Ising square-lattice fragment of seven spins with a mode that stretches three bonds

With Pauli matrices X, Y, Z, and no cut-off on the quanta, whose energy is the unit,
H = h + a†a + gV(a + a†), g = 0.4,
h = 0.5(X₁ + X₂ + X₃ + X₄ + X₅ + X₆ + X₇) + 0.25(Z₁Z₂ + Z₂Z₃ + Z₂Z₅ + Z₂Z₇ + Z₃Z₄ + Z₄Z₅ + Z₅Z₆ + Z₆Z₇),
V = Z₂Z₇ + Z₃Z₄ + Z₅Z₆.
Enclose the lowest energy E.

Bounds are rounded outwards (lower ones down, upper ones up). Gaps come from the printed numbers.

h has the lowest level −3.782. With |A|² = A†A, dropping |a + gV|² leaves h − 0.16V² ≥ −4.558, where
V² = 3 + 2(Z₂Z₃Z₄Z₇ + Z₂Z₅Z₆Z₇ + Z₃Z₄Z₅Z₆).
The bound ignores the commutators
C = [h, V] = −i(Y₂Z₇ + Z₂Y₇ + Y₃Z₄ + Z₃Y₄ + Y₅Z₆ + Z₅Y₆),
D = [V, C] = −2(X₂ + X₃ + X₄ + X₅ + X₆ + X₇),
C†C = 6 + 2(X₂X₇ + X₃X₄ + X₅X₆) + 2(Y₂Y₃Z₄Z₇ + Y₂Z₃Y₄Z₇ + Z₂Y₃Z₄Y₇ + Z₂Z₃Y₄Y₇ + Y₂Y₅Z₆Z₇ + Y₂Z₅Y₆Z₇ + Z₂Y₅Z₆Y₇ + Z₂Z₅Y₆Y₇ + Y₃Z₄Y₅Z₆ + Y₃Z₄Z₅Y₆ + Z₃Y₄Y₅Z₆ + Z₃Y₄Z₅Y₆).

Eigenstates have ⟨[H, Va]⟩ = ⟨(C − V)a − gV²⟩ = 0. Adding cg times this and its adjoint turns the square into |a + g(1 − c)V − gcC|², and leaves h − g²[(1 + c²)V² − c(1 − c)D + c²C†C]. Its lowest level, a lower bound on E for any c, is at least −4.503 at c = 0.05, −4.469 at 0.1, −4.454 at 0.15, −4.458 at 0.2 and −4.481 at 0.25 (near the best of eleven values tried, 70 ms in all). For c = 0.15 the operator is
h − 0.1636V² + 0.0204D − 0.0036C†C = −0.5124 + 0.5X₁ + 0.4592(X₂ + X₃ + X₄ + X₅ + X₆ + X₇) + 0.25(Z₁Z₂ + Z₂Z₃ + Z₂Z₅ + Z₂Z₇ + Z₃Z₄ + Z₄Z₅ + Z₅Z₆ + Z₆Z₇) − 0.0072(X₂X₇ + X₃X₄ + X₅X₆) − 0.0072(Y₂Y₃Z₄Z₇ + Y₂Z₃Y₄Z₇ + Z₂Y₃Z₄Y₇ + Z₂Z₃Y₄Y₇ + Y₂Y₅Z₆Z₇ + Y₂Z₅Y₆Z₇ + Z₂Y₅Z₆Y₇ + Z₂Z₅Y₆Y₇ + Y₃Z₄Y₅Z₆ + Y₃Z₄Z₅Y₆ + Z₃Y₄Y₅Z₆ + Z₃Y₄Z₅Y₆) − 0.3272(Z₂Z₃Z₄Z₇ + Z₂Z₅Z₆Z₇ + Z₃Z₄Z₅Z₆).

The adiabatic bound works with the coordinate q = (a + a†)/2 instead. The zero-point energy of an oscillator of frequency κ gives a†a ≥ (1 − κ²)q² − (1 − κ)/2, and what is left can be minimized at each q. The lowest level of h + 0.8qV is concave in q, so it lies above its chords, and its slope is at most 2.4 in size. At q = −1.4, −1.2, …, 1.4 it is at least −4.724, −4.404, −4.126, −3.901, −3.743, −3.664, −3.677, −3.783, −3.976, −4.243, −4.566, −4.929, −5.32, −5.73, −6.154. With κ = 0.2 the worst piece is −3.27 − 2.05q + 0.96q² − 0.4, at q ≈ 1.068, so E ≥ −4.765. A finer and wider grid gives −4.762 at κ = 0.2, and a coherent state at q = 1 gives E ≤ −4.319.

Ritz gives −4.091 with 1 quantum, −4.251 with 2, −4.359 with 4 and −4.374183 with 8. From below, E ≥ x if every 128×128 pivot Fₙ = h + n − x − (n + 1)g²VFₙ₊₁⁻¹V is positive, where a completed square shows Fₙ ≥ n/2 for large n. With that and Ritz at 19 quanta, E is in [−4.3742091, −4.3742090] (0.3 s). Relative to the shift from h's level (≈ 0.592) the gaps are 31% (square), 13% (commutator) and 66% (adiabatic).

uncertified means | h | V² | D | C†C
lowest level at c = 0 | −3.60 | 6.01 | 8.02 | 7.71
at c = 0.15 | −3.50 | 6.51 | 7.04 | 7.62
Ritz state, with ⟨a†a⟩ ≈ 0.90 | −3.38 | 6.81 | 6.16 | 8.85

As g varies, with the lower bounds on the left:
g | square | commutator (c) | adiabatic (κ) | E | coherent state
0.1 | −3.821 | −3.810 (0.2) | −3.899 (0.88) | [−3.803, −3.802] | −3.791
0.2 | −3.943 | −3.901 (0.2) | −4.069 (0.65) | [−3.872, −3.871] | −3.831
0.3 | −4.173 | −4.090 (0.2) | −4.330 (0.4) | [−4.031, −4.030] | −3.959
0.4 | −4.558 | −4.454 (0.15) | −4.762 (0.2) | [−4.375, −4.374] | −4.319
0.6 | −5.986 | −5.917 (0.1) | −6.325 (0.1) | [−5.861, −5.860] | −5.843
0.8 | −8.329 | −8.290 (0.05) | −8.736 (0.05) | [−8.253, −8.252] | −8.245